Two qubits with YY coupling, and one mode with tilted coupling

With Pauli matrices X, Y, Z and an untruncated oscillator a, in units of a's quantum,
H = 0.5(Z₁ + Z₂) − 0.25Y₁Y₂ + a†a + (X₁ + 0.5Z₁)(a + a†).
Bound the ground energy E from below, by sums of squares and by constraints on the ground state's moments.

Bounds are rounded outwards (lower ones down, upper ones up). Gaps and percentages come from the printed numbers, unless stated otherwise.

H is real. A Ritz state with up to 12 quanta gives E ≤ −2.0321603, which is S ≈ 1.00 below the uncoupled level at −1.031. Dropping the square A†A with A = X₁ + 0.5Z₁ + a leaves −1.25 + 0.5(Z₁ + Z₂) − 0.25Y₁Y₂, so E ≥ −2.2808, a gap of 0.25 S.

Any other squares A†A may be dropped too, if what remains acts on the qubits alone. Letting A combine a, a† and qubit operators of the same symmetry gives −2.0722, closing 84% of that gap. Further terms in A, the best pair first, with the runners-up in brackets:
X₁a and X₁a†: −2.0396, 97% closed (in their place, the pair with X₁Z₂a would reach about −2.0397 and that with Z₁Z₂a −2.0571).
iY₁a and iY₁a†: −2.0368, 98% closed (in their place, the pair with Z₁a would reach about −2.0368 and that with iY₁Z₂a −2.0369).

Pruned and rounded, such a certificate is H = R + Σ Qᵢⱼvᵢ†vⱼ, with Q positive semidefinite and given by its lower triangle:
v = (X₁, iY₁, Z₁, Z₁X₂, iZ₁Y₂, a, a†),
Q = [1.069; −0.249, 0.154; 0.449, −0.006, 0.293; 0.035, −0.048, −0.027, 0.019; −0.128, 0.079, −0.003, −0.025, 0.042; 0.906, −0.079, 0.52, −0.027, −0.04, 0.957; 0.094, −0.079, −0.02, 0.027, −0.04, 0, 0.043].
Expanding reproduces H's terms with oscillators, here up to adjoints:
X₁a: 0.906 + 0.094 = 1
Z₁a: 0.52 − 0.02 = 0.5
a†a: 0.957 + 0.043 = 1
iY₁a: 0.079 − 0.079 = 0
Z₁X₂a: −0.027 + 0.027 = 0
iZ₁Y₂a: 0.04 − 0.04 = 0
What remains is R = −1.62 + 0.012X₁ + 0.002Z₁ + 0.054X₂ + 0.45Z₂ + 0.096X₁X₂ + 0.006Y₁Y₂, whose lowest eigenvalue gives E ≥ −2.085. This short version closes 79% of the first gap.

Allowing every A that is linear in the oscillator is the same as minimizing ⟨H⟩ over moments of degree 2 with all ⟨A†A⟩ ≥ 0, and gives −2.0360. An eigenstate also has ⟨[H, O]⟩ = 0, which that optimum violates. Of the most violated cases, these four gain most, with shares from unrounded bounds:
[H, Z₁Z₂a] = −0.5Z₂ − iY₁Z₂ − Z₁Z₂a − 2i(Y₁Z₂a² + Y₁Z₂a†a) has the mean −0.082. Imposed alone, it closes 26% of what is left.
[H, Z₁a] = −0.5 − iY₁ − Z₁a − 0.5iX₁Y₂a − 2i(Y₁a² + Y₁a†a) has the mean 0.081. Imposed alone, it closes 25% of what is left.
[H, Z₁X₂a] = −0.5X₂ − iY₁X₂ − Z₁X₂a + iZ₁Y₂a − 2i(Y₁X₂a² + Y₁X₂a†a) has the mean −0.045. Imposed alone, it closes 11% of what is left.
[H, Y₁Y₂a] = −0.5iX₁Y₂ + iZ₁Y₂ − i(X₁Y₂a + Y₁X₂a) − Y₁Y₂a − i(X₁Y₂a² + X₁Y₂a†a) + 2i(Z₁Y₂a² + Z₁Y₂a†a) has the mean −0.051. Imposed alone, it closes 10% of what is left.
A ground state has ⟨O†[H, O]⟩ ≥ 0 as well, since O cannot lower its energy. One case limits the fourth moment:
O = a²: ⟨2X₁a†²a + Z₁a†²a + 2a†²a²⟩ ≤ 0.

In the table O runs over the products whose commutator fits the degree, and ⟨Oᵢ†[H, Oⱼ]⟩ is a positive matrix.
constraints | moments | lower bound | gap/S | time
degree 2: squares | 51 | −2.0360 | 0.0038 | 10 ms
and [H, O] | 51 | −2.03237 | 2.1e-4 | 10 ms
and O†[H, O] | 51 | −2.032197 | 3.7e-5 | 30 ms
degree 4: squares alone | 125 | −2.0360 | 0.0038 | 40 ms
and O†[H, O] for O = a² | 125 | −2.03278 | 6.2e-4 | 30 ms
and [H, O] | 125 | −2.032196 | 3.6e-5 | 40 ms
and O†[H, O] | 125 | −2.0321682* | 7.9e-6 | 0.2 s
*Proved, but the solver was too inaccurate to tell whether these constraints give more.
Squares of degree 4 alone gain nothing, as their quartic terms cannot cancel. The solver's residuals are bounded with the ground state's ‖aᵏψ‖ ≤ 1.5ᵏ, which follows from taking those powers for O. Maximizing ⟨H⟩ under the last row's constraints gives E ≤ −2.0321508 with no trial state.

With ⟨H⟩ held below the Ritz bound, the sixth row encloses these moments of the equal mixture of ground states:
moment | first row's optimum (uncertified) | proved
⟨Z₁⟩ | −0.614 | [−0.6171, −0.6166]
⟨Z₂⟩ | −0.995 | [−0.9952, −0.9950]
⟨Y₁Y₂⟩ | 0.087 | [0.0897, 0.0898]
⟨X₁a⟩ | −0.874 | [−0.8713, −0.8704]
⟨Z₁a⟩ | −0.616 | [−0.627, −0.624]
⟨a²⟩ | 1.182 | [1.182, 1.185]
⟨a†a⟩ | 1.154 | [1.162, 1.166]